Sum-rule bounds on the polarizability of difluorocarbene

Difluorocarbene, CF₂, lies in the yz plane, with z pointing from C along the bisector of its two equal bonds. It has C–F = 1.30 Å and ∠FCF = 105°. Ĥ is the Coulomb Hamiltonian of 10 electrons (14 more are frozen) in 10 orbitals: 5a₁² 1b₁² 1a₂² 4b₂² 6a₁² of Hartree–Fock (RHF) in aug-cc-pVDZ, and the 5 virtual combinations spanning their coupled response to an electric field along y. Its rounded integrals define a finite-basis problem, not the continuum one. Energies are in Eh, with totals counted from E(RHF) = −236.690 Eh. The Fock levels are 5a₁ −0.804 (85% on F), 1b₁ −0.784 (84% on F), 1a₂ −0.704 (100% on F), 4b₂ −0.690 (100% on F), 6a₁ −0.478 (77% on C), v₁ 0.223, v₂ 0.261, v₃ 0.481, v₄ 0.716 and v₅ 0.762. Percentages are uncertified weights of orbitals on sets of like atoms and, below, of vectors in excitations i → a of the RHF determinant (only the largest are listed).

ψ is the lowest of 4936 ¹A₁ states (in C₂v). An excited state n, at ω above it, has strength s = |⟨n|Y|ψ⟩|², where Y sums the electrons' coordinates. Bound α_yy = 2Σs/ω in atomic units, from the sums m_k = Σsωᵏ, which are expectation values in ψ, and a sharp floor under ω. Bounds are rounded outwards. Widths are taken from the printed bounds; other table entries, intermediate steps and diagnostics use unrounded values.

Y takes ψ into 4836 excited ¹B₂ states, as 31% 6a₁ → v₂, 28% 4b₂ → v₃ and 25% 1a₂ → v₁. The lowest (89% 6a₁ → v₂) has ω ≥ Δ = 0.447. Both ψ and Δ come from an untimed diagonalization, and are then verified. The sums are m₀ = 4.67333, m₁ = 3.36711, m₂ = 2.78095 and m₃ = 2.89956. Putting every ω at Δ gives Unsöld's α_yy ≤ 2m₀/Δ = 9.3467/0.447 ≈ 21.0. The mean is a₁ = m₁/m₀ = 0.72050, so by convexity α_yy ≥ 9.3467/0.72050 ≈ 12.9. With the variance b₁² = m₂/m₀ − a₁² ≈ 0.07595, the worst case is a 2×2 matrix with elements a₁, b₁ and a* that has one level at Δ. That needs a* = 0.447 + 0.07595/(0.72050 − 0.447) ≈ 0.7247, so α_yy ≤ 9.3467/(0.72050 − 0.07595/0.7247) ≈ 15.2. From m₃ the true element is a₂ ≈ 1.803, and 9.3467/(0.72050 − 0.07595/1.803) ≈ 13.77 is a lower bound again. In general the sums through m_2k fix k Lanczos steps, and α_yy = 2m₀/(a₁ − b₁²/(a₂ − b₂²/…)). As the derivatives of 1/ω alternate in sign, this is too low when cut off after a_k (Gauss), and too high when closed by the a* that puts a pole at Δ (Radau):
k | a_k | b_k | a* | α_yy ≥ | ≤ | width/middle
1 | 0.7205 | 0.2756 | 0.7247 | 12.9 | 15.2 | 16%
2 | 1.803 | 0.9867 | 1.349 | 13.77 | 14.38 | 4.3%
3 | 2.035 | 0.9315 | 1.713 | 14.09 | 14.27 | 1.3%
4 | 3.343 | 1.502 | 1.832 | 14.162 | 14.218 | 0.39%
5 | 3.260 | 1.621 | 2.288 | 14.185 | 14.206 | 0.15%
6 | 4.123 | 1.885 | 2.384 | 14.1931 | 14.2010 | 0.056%
7 | 4.643 | 2.145 | 2.483 | 14.1958 | 14.1991 | 0.023%

The 7 steps take 150 ms. At k = 2, Gauss puts the rounded strengths 4.419 at 0.654 and 0.254 at 1.870, and Radau 1.478 at 0.447, 3.135 at 0.813 and 0.061 at 2.614. The uncertified spectrum's main lines are 0.658 at 0.447 (89% 6a₁ → v₂), 1.65 at 0.575 (85% 1a₂ → v₁) and 1.56 at 0.823 (73% 4b₂ → v₃). Radau's pole at Δ gives 46% of its bound, and the real level 21% of α_yy. The upper side has 29% of the unrounded slack. The oscillator strengths sum to 2m₁ = 6.73, against 10 active electrons.

For comparison, coupled Hartree–Fock with all electrons and all of aug-cc-pVDZ gives α_yy = 16.4 (uncertified). At a frequency ν < 0.447, 2/ω becomes 1/(ω − ν) + 1/(ω + ν). At k = 7, the ν² coefficient of α_yy lies in [39.84, 40.09], and α_yy(ν) in:
ν | k = 1 | k = 2 | k = 7
0.13 | [13.4, 16.3] | [14.33, 15.19] | [14.9101, 14.9191]
0.27 | [15.0, 21.6] | [16.5, 19.2] | [18.087, 18.181]
0.4 | [18.7, 58.5] | [21.8, 43.5] | [29.7, 33.8]